Weighted clusters for the spin-1/2 Heisenberg model on a six-coordinated trigonal net, J = (1, 0.4, 1)

Spins 1/2 sit on an infinite six-coordinated trigonal net. Its 3D cell has three sites (A1 to A3), and A1(0,0,1) is A1 shifted by (0,0,1) cells. Each cell's nine bonds form three symmetry classes:
class 1, J₁ = 1: A1–A1(0,0,1), A2–A2(0,0,1), A3–A3(0,0,1) (making chains)
class 2, J₂ = 0.4: A1–A2(−1,0,1), A1–A3(0,1,−1), A2–A3(1,1,1) (making chains)
class 3, J₃ = 1: A1–A2, A1–A3, A2–A3 (making triangles)
H = Σ J Sᵢ·Sⱼ counts each bond once, with ħ = 1. Bound the ground-state energy per site, e.

Bounds are rounded outwards (lower ones down, upper ones up). Unless stated otherwise, gaps and percentages come from the printed numbers.

Let c₁, c₂, c₃ be the means of ⟨S·S⟩ over each class. Then e = c₁ + 0.4 c₂ + c₃. Adding angular momenta shows 2c₁ + 2c₃ ≥ −3/2 on a four-arm star (A1, A2, A3, A1(0,0,1), A1(0,0,−1)) and 2c₁ + 2c₂ + 2c₃ ≥ −2 on a six-arm star (A1, A2, A3, A1(0,0,1), A1(0,0,−1), A2(−1,0,1), A3(0,1,−1)). Multiplying by 0.3 and 0.2 and summing gives e ≥ −0.8500.

Any state bounds e from above. These repeat a unit along the given cell vectors, perhaps with commuting or disjoint gates on top, so that interval arithmetic can evaluate them on the infinite lattice.
optimized unit | repeated by | e ≤
twelve unentangled spins | (1,2,−1) (1,0,1) (0,0,2) | −0.4592
twelve spins with 36 commuting gates exp(−iθSᶻSᶻ), one a bond, in local axes | (1,2,−1) (1,0,1) (0,0,2) | −0.5840
one 12-site cluster | (1,1,1) (1,0,−2) (0,1,−1) | −0.5693
one 12-site cluster joined by two 4-site gates | (1,1,−2) (1,0,1) (0,1,1) | −0.5935

For Anderson's cluster bound, spread one cell's total couplings, 3 for c₁, 1.2 for c₂ and 3 for c₃, over the matching terms in a cluster, to make an operator W. Averaged over its symmetry copies, ⟨W⟩ = 3e in the ground state, so e ≥ λ/3 for its lowest eigenvalue λ. The weights can be tuned, and other terms added with weights that cancel over equivalent places, since neither changes that average. These are four of 34 clusters tried with tuned weights, each the best trade-off of bound and simplicity in its size range, except III, picked as a weaker contrast:
I, A1 with its six neighbours: A1, A2, A3, A1(0,0,1), A1(0,0,−1), A2(−1,0,1), A3(0,1,−1)
II, A1 with its six neighbours and two further sites: A1, A2, A3, A1(0,0,1), A1(0,0,−1), A2(−1,0,1), A3(0,1,−1), A1(0,0,2), A1(0,0,−2)
III, a hexagon with six of its 18 neighbours: A1, A1(0,0,1), A3(0,1,0), A3(0,1,1), A2(−1,0,0), A2(−1,0,1), A2, A1(0,1,0), A3(−1,0,0), A3(0,0,1), A1(−1,0,1), A2(0,1,1)
IV, A1 with its six neighbours and six further sites: A1, A2, A3, A1(0,0,1), A1(0,0,−1), A2(0,0,−1), A3(0,0,1), A2(0,0,1), A3(0,0,−1), A2(−1,0,1), A3(0,1,−1), A1(0,0,2), A1(0,0,−2)

The table has certified lower bounds on e, with the number of free weights in brackets. The gap is from a row's best bound to the best trial state's energy, relative to that energy's magnitude, 0.5935.
cluster | sites | bonds by class | equal weights | tuned weights | added pair terms | added four-site terms | gap | seconds
I | 7 | 2+2+3 | −0.8132 | −0.7098 (1) | none free | none free | 20% | <0.1
II | 9 | 4+2+3 | −0.8821 | −0.7048 (2) | −0.7044 (3) | none free | 19% | 0.1
III | 12 | 3+3+6 | −1.0229 | none free | none free | none free | 72% | 0.2
IV | 13 | 8+2+9 | −0.7950 | −0.6962 (7) | −0.6879 (19) | not run | 16% | 2
On IV, tuned weights close 49% of the gap from −0.7950 and added pair terms 4.1%. The 9 sites of II beat the 12 of III by 0.3185.

Number the sites of IV from 1 to 13. Each row's terms share its weight evenly.
for | terms | equal weight | mean in a ground state of that W | tuned weight
c₁ | 1–4, 1–5 | 0.75 | −0.171 | 2.262
c₁ | 2–6, 3–7 | 0.75 | −0.430 | 0.206
c₁ | 2–8, 3–9 | 0.75 | −0.430 | 0.206
c₁ | 4–12, 5–13 | 0.75 | −0.690 | 0.326
c₂ | 1–10, 1–11 | 1.2 | −0.461 | 1.2
c₃ | 1–2, 1–3 | 2/3 | −0.073 | 1.801
c₃ | 2–3 | 1/3 | −0.292 | 0.505
c₃ | 4–7, 5–6 | 2/3 | −0.054 | 0.256
c₃ | 4–8, 5–9 | 2/3 | −0.054 | 0.256
c₃ | 6–9, 7–8 | 2/3 | −0.485 | 0.182
Equal weights let c₁ be −0.690 on 4–12 but −0.171 on the equivalent 1–4. Tuning gives these two terms the weights 0.16 and 1.1, and both means become −0.398 in a mixture of the tuned W's lowest states. For total Sᶻ = 1/2, 3/2, 5/2, 7/2, 9/2, W's lowest levels are −2.0886, −2.0399, −1.9495, −1.7972, −1.5892, and no other sector goes below the least of them. With these rounded weights, interval Cholesky factorization proves W ≥ −2.0886, so e ≥ −0.6962.

That optimum still tells apart operators that the lattice makes equivalent. Added terms equalize the sets (a), (b) and (c) in turn, each the best of up to four tried, using eight of the twelve further free weights.
set | added terms | mean just before its turn | weight
(a) | S·S on 1–6, 1–7 | 0.129 | −0.187
(a) | S·S on 2–4, 3–5 | 0.134 | 0.408
(a) | S·S on 2–9, 3–8 | 0.078 | −0.339
(a) | S·S on 8–12, 9–13 | 0.135 | 0.118
(b) | S·S on 1–8, 1–9 | 0.114 | −0.185
(b) | S·S on 2–5, 3–4 | 0.130 | 0.407
(b) | S·S on 2–7, 3–6 | 0.084 | −0.34
(b) | S·S on 6–13, 7–12 | 0.134 | 0.118
(c) | S·S on 1–12, 1–13 | 0.223 | −0.078
(c) | S·S on 4–5 | 0.226 | −0.082
(c) | S·S on 6–8, 7–9 | 0.244 | 0.16
The ten earlier weights are now 2.467, 0.087, 0.087, 0.359, 1.2, 2.06, 0.191, 0.339, 0.34, 0.07. With this rounding, W ≥ −2.0655, so e ≥ −0.6885, a gain of 0.0077. With unrounded weights, the three steps bring 48.6%, 41.7% and 9.7% of the gain. The table's −0.6879 comes from a separate certificate, with all 19 free weights tuned to seven decimals.

The best lower bound is the table's entry for IV with added pair terms, whose certificate isn't printed. So −0.6879 ≤ e ≤ −0.5935, which is 0.1343 to 0.2287 below the unentangled state's −0.4592. Diagonalizing 18 sites with periods (1,1,−3) (1,0,1) (0,1,2) gives an uncertified −0.6380.
uncertified mean | optimum of cluster IV | best trial state | difference × coefficient in e
c₁ | −0.3963 | −0.3680 | 0.0283
c₂ | −0.2758 | −0.1439 | 0.0528
c₃ | −0.1812 | −0.1680 | 0.0132
The last column adds up to 0.0943, which differs from cluster IV's gap of 0.0944 owing to rounding.

Retuning cluster IV, without added terms, at other values of J₃ gives these bounds, beside its uncertified means:
J₃ | e ≥ | c₁ | c₂ | c₃
0.25 | −0.5772 | −0.43 | −0.28 | −0.12
0.5 | −0.6118 | −0.42 | −0.28 | −0.15
0.75 | −0.6519 | −0.41 | −0.29 | −0.17
1.25 | −0.7437 | −0.39 | −0.28 | −0.20
1.5 | −0.7937 | −0.38 | −0.28 | −0.20
2 | −0.8993 | −0.36 | −0.27 | −0.22
Used as a trial state at another J₃, the original ground state has energy e + (c₃)(J₃ − 1), which can't be below that row's bound. Since e ≤ −0.5935, J₃ = 2 gives c₃ ≥ (−0.8993 + 0.5935)/1 ≥ −0.306 and J₃ = 0.25 gives c₃ ≤ (−0.5772 + 0.5935)/(−0.75) ≤ −0.021.